Contact forces on a line: energy bounds for AABBC with masses 6 : 1 : 1

Particles on a continuous line, at zero total momentum, have H = Σpᵢ²/2mᵢ − Σgᵢⱼ δ(xᵢ − xⱼ), with ħ = 1, masses m_A = 6, m_B = 1 and m_C = 1, and couplings g_AA = 0, g_AB = 3, g_AC = 2, g_BB = −1 and g_BC = 0. Like particles are bosons. Bound the bottom E of the spectrum of AABBC, and test its stability.

Bounds given as decimals are rounded outwards (lower ones down, upper ones up), and decimal values of ε down. Percentages come from the printed numbers.

Pairs. If the kinetic energy is shared out as Σaᵢⱼpᵢⱼ², with pᵢⱼ conjugate to xᵢ − xⱼ, each attractive pair contributes at least −g²/4a. With μ the reduced mass, the naive a = 1/(8μ) drops the pairs' overall motion, and Hall and Post's a = (mᵢ + mⱼ)/(2μΣm) does not. Their optimized version also mixes spectators' momenta into each pᵢⱼ (particles are numbered alphabetically). Percentages are gaps to the best upper bound, relative to its size.
The attractive pairs AB and AC get a = (7/48, 7/48) and E ≥ 4 × (−108/7) + 2 × (−48/7) = −528/7 (212%), or a = (49/180, 49/180) and E ≥ 4 × (−405/49) + 2 × (−180/49) = −1980/49 (67%). With p₁₃ = (p₁ − p₃)/2 + (22/115)p₂ + (36/115)p₄ + (7/23)p₅ and p₁₅ = (p₁ − p₅)/2 + (61/193)p₂ + (74/193)(p₃ + p₄), the shares can be a = (0.3775, 0.3262), rounded down, and E ≥ −29.98 (24%).

Orderings. Cut space into the orderings of the particles, and split each contact's g into shares y and y′ for the two orderings that meet there. In one ordering, give the particles numbers u that step up by y from left to right. Completing the squares |∂ᵢΨ + 2mᵢuᵢΨ|², with Σmu shifted to 0, absorbs those shares and leaves the energy ε = −2[Σmu² − (Σmu)²/Σm], so E ≥ min ε. One choice is y = g/2. Another is Barta's, 2mᵢuᵢ = −∂ᵢ ln ψ for ψ = exp(−Σκᵢⱼ|xᵢ − xⱼ|) with κ = μg, and then ε is ψ's local energy. Mirror images are counted together.
Here κ = 0 (AA), 18/7 (AB), 12/7 (AC), −1/2 (BB) and 0 (BC).
ordering | ε for y = g/2 | 2mu from ψ | its ε
AABBC | −103/15 | −48/7, −48/7, 79/14, 65/14, 24/7 | −40.42
AABCB | −54/5 | −48/7, −48/7, 79/14, 24/7, 65/14 | −40.42
AACBB | −11/3 | −48/7, −48/7, 24/7, 79/14, 65/14 | −40.42
ABABC | −426/5 | −48/7, 1/2, −12/7, 65/14, 24/7 | −20.95
ABACB | −227/3 | −48/7, 1/2, −12/7, 24/7, 65/14 | −20.95
ABBAC | −236/5 | −48/7, 1/2, −1/2, 24/7, 24/7 | −11.03
ABBCA | −367/15 | −48/7, 1/2, −1/2, 0, 48/7 | −8.09
ABCAB | −772/15 | −48/7, 1/2, 0, 12/7, 65/14 | −15.07
ABCBA | −54 | −48/7, 1/2, 0, −1/2, 48/7 | −8.09
ACABB | −209/5 | −48/7, 0, −24/7, 79/14, 65/14 | −31.60
ACBAB | −261/5 | −48/7, 0, 1/2, 12/7, 65/14 | −15.07
BAABC | −66/5 | −65/14, −12/7, −12/7, 65/14, 24/7 | −27.93
BAACB | −127/15 | −65/14, −12/7, −12/7, 24/7, 65/14 | −27.93
BABAC | −1267/15 | −65/14, −12/7, −1/2, 24/7, 24/7 | −18.01
BACAB | −49 | −65/14, −12/7, 0, 12/7, 65/14 | −22.05
BBAAC | −41/5 | −65/14, −79/14, 24/7, 24/7, 24/7 | −967/28
Halving is limited by ABABC, where u = (0, 3/2, 3, 9/2, 9/2) and E ≥ −2[387/4 − (57/2)²/15] = −426/5 (252%). Barta's choice is limited by AABBC, and gives E ≥ −40.42 (67%).

Best shares. Maximizing min ε, with y + y′ ≥ g at each contact, is a convex problem, whose solution is rounded here. The last column compares its multipliers with the orderings' probabilities in the best one-term trial state, each rounded so that they add up to 1.
ordering | y | ε | probability
AABBC | 0, 2.71, −0.5, −0.42 | −24.87 | 0.066 / 0.050
AABCB | 0, 2.67, −0.84, 0.42 | −25.01 | 0.050 / 0.037
AACBB | 0, 1.85, 0.84, −0.5 | −24.88 | 0.040 / 0.030
ABABC | 0.84, 0.29, 1.93, −0.5 | −25.20 | 0.067 / 0.071
ABACB | 0.76, 0.33, 1.47, 0.5 | −24.99 | 0.051 / 0.053
ABBAC | 1.14, −0.5, 1.07, 1.08 | −24.76 | 0.042 / 0.062
ABBCA | 1.34, −0.5, 0.28, 0.92 | −25.26 | 0.013 / 0.024
ABCAB | 1.07, −0.1, 0.53, 1.71 | −24.71 | 0.035 / 0.049
ABCBA | 1.29, −0.28, −0.28, 1.29 | −24.80 | 0.007 / 0.012
ACABB | 0.63, 0.15, 2.34, −0.5 | −25.02 | 0.047 / 0.042
ACBAB | 0.77, 0.1, 0.66, 1.66 | −24.98 | 0.034 / 0.046
BAABC | 2.16, 0, 2.29, −0.63 | −24.91 | 0.155 / 0.140
BAACB | 2.24, 0, 1.61, 0.63 | −24.91 | 0.112 / 0.105
BABAC | 1.86, 0.38, 0.71, 1.23 | −24.97 | 0.106 / 0.122
BACAB | 1.93, 0.39, 0.39, 1.93 | −25.18 | 0.044 / 0.048
BBAAC | −0.5, 2.62, 0, 1.37 | −24.96 | 0.131 / 0.109
So E ≥ −25.26, and with six decimals in y, E ≥ −24.96 (3.1%, 0.1 s).

Upper bounds. The state exp(−Σ c × gap between neighbours) is continuous if each rate c depends only on the two groups that the gap separates, and an ordering then has weight Π1/c, as does its mirror image.
Barta's ψ has c = 48/7 (A|ABBC), 65/14 (B|AABC), 24/7 (C|AABB), 96/7 (AA|BBC), 89/14 (AB|ABC), 48/7 (AC|ABB), 72/7 (BB|AAC) and 113/14 (BC|AAB), and the weighted mean of its unrounded ε gives E ≤ −22.51. Rates (8.7, 4.4, 3.3, 12, 8.4, 8.8, 9.4, 7.7) give −23.85, and a sum of six such terms gives −24.21 (8.3 s).

Result. The same method bounds the fragments, whose energies are the break-up thresholds. For the whole cluster, −24.96 ≤ E ≤ −24.21. The thresholds obey E(AABB) ≥ −19.43, E(AABC) ≥ −15.38, E(AAB) + E(BC) ≥ −10.19 and E(ABC) + E(AB) ≥ −9.46, and the rest are no lower than the last, so AABBC is stable by at least 4.7.